A waveguide of width 4 with one bulge

x | 0 | 6 | 10 | 16 | 18 | 20 | 23 | 24 | 30 | 31 | 33
ceiling | 4 | 3 | 4 | 3 | 2 | 4 | 2 | 5 | 8 | 8 | 4
floor | 0 | 0 | 0 | 0 | 0 | 0 | 0 | 0 | 0 | 0 | 0

Two hard walls run straight between these heights, and level beyond them. Bound the eigenvalues λₙ of −∇² below the continuum.

Bounds are rounded outwards (lower ones down, upper ones up), and all levels with the potential V are rounded down. Gaps and percentages come from the printed numbers, and those over 300% keep two significant digits.

The continuum's edge is π²/16 = 0.6168503. A cross-section of width w costs at least V = π²/w², so the lowest level of −f″ + Vf is a lower bound. Trial states f(x) times the local transverse ground state instead see W = V + (π²(a² + ab + b²)/3 + (a − b)²/4)/w², where a and b are the floor's and ceiling's slopes. So every level of −f″ + Wf is an upper bound (Born–Huang).

x | w | a, b | Ww²
0 to 6 | 4 to 3 | 0, −1/6 | 109π²/108 + 1/144 = 9.968
6 to 10 | 3 to 4 | 0, 1/4 | 49π²/48 + 1/64 = 10.09
10 to 16 | 4 to 3 | 0, −1/6 | 109π²/108 + 1/144 = 9.968
16 to 18 | 3 to 2 | 0, −1/2 | 13π²/12 + 1/16 = 10.75
18 to 20 | 2 to 4 | 0, 1 | 4π²/3 + 1/4 = 13.41
20 to 23 | 4 to 2 | 0, −2/3 | 31π²/27 + 1/9 = 11.44
23 to 24 | 2 to 5 | 0, 3 | 4π² + 9/4 = 41.73
24 to 30 | 5 to 8 | 0, 1/2 | 13π²/12 + 1/16 = 10.75
30 to 31 | 8 | 0, 0 | π² = 9.870
31 to 33 | 8 to 4 | 0, −2 | 7π²/3 + 1 = 24.03

At the energy edge − κ², the solution that decays on the left starts with f′/f = κ. By Sturm, a level lies lower exactly if f has a node or ends with f′/f < −κ. In unit steps, integrate with each step's least V at κ = 0.6, and with its largest W at κ = 0.49. The integration carries unrounded values.

to x | w there | least V | f′/f | largest W | f′/f
1 | 23/6 | 0.617 | 0.600 | 0.678 | 0.529
2 | 11/3 | 0.672 | 0.632 | 0.741 | 0.580
3 | 7/2 | 0.734 | 0.675 | 0.814 | 0.639
4 | 10/3 | 0.806 | 0.725 | 0.897 | 0.701
5 | 19/6 | 0.888 | 0.780 | 0.994 | 0.767
6 | 3 | 0.984 | 0.839 | 1.108 | 0.838
7 | 13/4 | 0.934 | 0.826 | 1.121 | 0.858
8 | 7/2 | 0.806 | 0.759 | 0.955 | 0.781
9 | 15/4 | 0.702 | 0.690 | 0.824 | 0.696
10 | 4 | 0.617 | 0.626 | 0.718 | 0.617
11 | 23/6 | 0.617 | 0.608 | 0.678 | 0.571
12 | 11/3 | 0.672 | 0.634 | 0.741 | 0.594
13 | 7/2 | 0.734 | 0.676 | 0.814 | 0.642
14 | 10/3 | 0.806 | 0.726 | 0.897 | 0.702
15 | 19/6 | 0.888 | 0.780 | 0.994 | 0.767
16 | 3 | 0.984 | 0.839 | 1.108 | 0.838
17 | 5/2 | 1.097 | 0.904 | 1.721 | 1.123
18 | 2 | 1.579 | 1.123 | 2.689 | 1.499
19 | 3 | 1.097 | 0.947 | 3.352 | 1.717
20 | 4 | 0.617 | 0.687 | 1.490 | 1.118
21 | 10/3 | 0.617 | 0.625 | 1.030 | 0.862
22 | 8/3 | 0.888 | 0.757 | 1.609 | 1.080
23 | 2 | 1.388 | 1.022 | 2.861 | 1.551
24 | 5 | 0.395 | 0.583 | 10.432 | 3.167
25 | 11/2 | 0.326 | 0.415 | 0.430 | 0.783
26 | 6 | 0.274 | 0.306 | 0.356 | 0.426
27 | 13/2 | 0.234 | 0.216 | 0.299 | 0.241
28 | 7 | 0.201 | 0.131 | 0.255 | 0.090
29 | 15/2 | 0.175 | 0.041 | 0.219 | −0.069
30 | 8 | 0.154 | −0.062 | 0.191 | −0.288
31 | 8 | 0.154 | −0.180 | 0.154 | −0.768
32 | 6 | 0.154 | −0.352 | 0.667 | −1.686
33 | 4 | 0.274 | −0.515 | 1.502 | node

The first ends above −0.6 with no node, so no level is below 0.2568. The second has a node, so λ₁ ≤ 0.3768. These and finer steps give these levels, where with V only the first is a bound:

step | levels with V | with W
1 | 0.2596, 0.4806 | 0.3690
1/4 | 0.2750, 0.5164 | 0.3418
1/32 | 0.2803, 0.5280 | 0.3353

Cutting off a lead 1.5 widths down with a Robin wall of coefficient κ leaves a tail that costs at least its threshold minus κ². So λₙ is at least the smaller of that and the cut region's n-th level, which finite elements bound by Lehmann–Goerisch. The same functions, with tails that decay at the rate κ, give upper bounds. Binding is the edge minus the upper bound.

n | κ | lower | upper | binding/edge | gap/binding
1 | 0.5463 | 0.318311 | 0.318312 | 48.4% | 0.00033%
2 | 0.1262 | 0.600898 | 0.600912 | 2.58% | 0.088%

Neumann cuts at x = 0 and 33 leave level 3 at or above 0.7780, so exactly two levels lie below the edge. Of the binding energies of the first two, in steps of 1/32, V gives 113% and 560%, and W gives 94% and nothing.